A moment hierarchy for V₁₅ as a triangle between two hexagons

All 15 sites are V⁴⁺ (s = 1/2). H = Σ J Sᵢ·Sⱼ over 24 bonds (model values, cm⁻¹):
J = 550 on 1–2, 3–4, 5–6, 7–8, 9–10, 11–12
J = 200 on 1–3, 1–5, 3–5, 7–9, 7–11, 9–11
J = 100 on 1–6, 2–3, 2–13, 4–5, 4–14, 6–15, 7–12, 8–9, 8–13, 10–11, 10–14, 12–15
It has 32,768 states and 6 site symmetries. Enclose its ground-state energy E₀.

Bounds are rounded outwards (lower ones down, upper ones up). Gaps and percentages come from the printed bounds.

Luttinger–Tisza. As a matrix, J + diag(μ) ⪰ 0 for μ = 708 on {1,3,5,7,9,11}, 608 on {2,4,6,8,10,12} and 201 on {13,14,15}. Then H + ½Σ μSᵢ² is a sum of squares, and E₀ ≥ −½Σ μ s(s+1) = −½(6×708×0.75 + 6×608×0.75 + 3×201×0.75) ≥ −3187.2. With s² instead, unentangled states have ⟨H⟩ ≥ −1062.4.

Or split H into solvable pieces and their symmetry images, and add up the minima. S(A) sums the spins on the sites A:
  100 S₁·S(2,3) ≥ −100×(1/2)×(1 + 1) = −100; likewise S₃·S(4,5), S₅·S(1,6), S₇·S(8,9), S₉·S(10,11) and S₁₁·S(7,12)
  50 S(1,2,3)² ≥ 50×(1/2)×(3/2) = 37.5; likewise S(1,5,6)², S(3,4,5)², S(7,8,9)², S(7,11,12)² and S(9,10,11)²
  100 S₂·S(1,13) ≥ −100×(1/2)×(1 + 1) = −100; likewise S₄·S(3,14), S₆·S(5,15), S₈·S(7,13), S₁₀·S(9,14) and S₁₂·S(11,15)
  250 S₁·S₂ ≥ −250×(1/2)×(1/2 + 1) = −187.5; likewise S₃·S₄, S₅·S₆, S₇·S₈, S₉·S₁₀ and S₁₁·S₁₂
Pairs in several pieces get their full J: 250 + 3×100 = 550 on 1–2; 2×100 = 200 on 1–3 (and pairs equivalent by symmetry). Subtract the squares' s(s+1) terms, 900×0.75 = 675. So E₀ ≥ −6×100 + 6×37.5 − 6×100 − 6×187.5 − 675 = −2775. Luttinger–Tisza's optimum would make 100 S₂·S(1,13) ≈ −149, below its minimum.

From above, couple spins of sizes a and b to c (a ⊗ b → c), step by step. In a coupled state Sᵢ acts as gᵢS(A) (projection theorem), with g = 1 at first. Joining A to B adds the energy K times the product S(A)·S(B), where K = Σ J gᵢgⱼ over the bonds between them:
  S₅ with S₆, 1/2 ⊗ 1/2 → 0: product (0 − 0.75 − 0.75)/2 = −0.75, K = 550, energy −412.5.
  S₁₁ with S₁₂, 1/2 ⊗ 1/2 → 0: product (0 − 0.75 − 0.75)/2 = −0.75, K = 550, energy −412.5.
  S₁ with S₂, 1/2 ⊗ 1/2 → 0: product (0 − 0.75 − 0.75)/2 = −0.75, K = 550, energy −412.5.
  S₇ with S₈, 1/2 ⊗ 1/2 → 0: product (0 − 0.75 − 0.75)/2 = −0.75, K = 550, energy −412.5.
  S₃ with S₄, 1/2 ⊗ 1/2 → 0: product (0 − 0.75 − 0.75)/2 = −0.75, K = 550, energy −412.5.
  S₁₃ with S₁₅, 1/2 ⊗ 1/2 → 0: product (0 − 0.75 − 0.75)/2 = −0.75, K = 0, energy 0.
  S₉ with S₁₀, 1/2 ⊗ 1/2 → 0: product (0 − 0.75 − 0.75)/2 = −0.75, K = 550, energy −412.5.
So E₀ ≤ −6×412.5 = −2475, with S = 1/2 carried by S₁₄.

Matrix-product states of spin 1/2 keeping 10 and 30 multiplets (0.8 s) certify E₀ ≤ −2511.32 and −2511.32. From below, minimize ⟨H⟩ over moments that obey ⟨O†O⟩ ≥ 0 for O in a growing span of operators, and two commutator conditions that any ground state meets. Quadratics are Sᵢ·Sⱼ, Sᵢ×Sⱼ and the symmetric traceless tensors SᵢᵃSⱼᵇ. Gaps are relative to the best trial energy, −2511.32:
  the identity and the 15 spins, which is Luttinger–Tisza with the best μ (19 moments, <0.1 s): E₀ ≥ −3183.6, gap 27%
  + quadratics on the 24 bonds (130 moments, 0.2 s): E₀ ≥ −2518.9, gap 0.30%
  + quadratics on 51 pairs within distance 2 (444 moments, 1 s): E₀ ≥ −2513.3, gap 0.079%
  + quadratics on all 105 pairs (712 moments, 7 s): E₀ ≥ −2511.79, gap 0.019%
  + ⟨[H, Sᵢ·Sⱼ×Sₖ]⟩ = 0 (712 moments, 7 s): E₀ ≥ −2511.70, gap 0.015%
  + ⟨[O†, [H, O]]⟩ ≥ 0 (712 moments, 34 s): E₀ ≥ −2511.67, gap 0.014%
  + Sᵢ(Sⱼ·Sₖ) and Sᵢ·Sⱼ×Sₖ on connected sites (1902 moments, 47 s): E₀ ≥ −2511.40, gap 0.0032%
So −167.427 ≤ E₀/15 ≤ −167.421. Entanglement gains at least −1062.4 + 2511.32 = 1448.92 cm⁻¹, and the enclosure's width, 0.08, is 0.0055% of that.

The quadratics gain 671.81 in reaching −2511.79. That bound falls to −2512.29 (under 1% of the gain lost) without Sᵢ·Sⱼ, falls to −2513.1 (under 1% of the gain lost) without Sᵢ×Sⱼ and barely changes without the tensors.

Uncertified mean ⟨Sᵢ·Sⱼ⟩ in the last relaxation (trial state in brackets), for 51 of the 105 pairs:
  distance 1: −0.737 (−0.737) on 6 pairs like 1–2, −0.042 (−0.042) on 6 pairs like 1–3, 0.037 (0.037) on 6 pairs like 1–6, −0.087 (−0.087) on 6 pairs like 2–13
  distance 2: 0.039 (0.039) on 6 pairs like 1–4, 0.077 (0.077) on 6 pairs like 1–13, −0.030 (−0.030) on 6 pairs like 1–15
  distance 3: −0.009 (−0.009) on 6 pairs like 1–8
  distance 4: 0.009 (0.009) on 3 pairs like 1–7
The pieces' gap of 10% arises as the trial state's unrounded correlations give 100 S₁·S(2,3) ≈ −78 against −100, 50 S(1,2,3)² ≈ 38.36 against 37.5, 100 S₂·S(1,13) ≈ −82 against −100 and 250 S₁·S₂ ≈ −184.2 against −187.5.

With ⟨H⟩ at most the trial energy, quadratics and commutators certify that in any ground state ⟨Sᵢ·Sⱼ⟩, averaged over the 6 pairs like 1–6, is in [0.036, 0.039], out of [−0.75, 0.25]. Likewise S(S+1) ≤ 1, so the total spin is 1/2.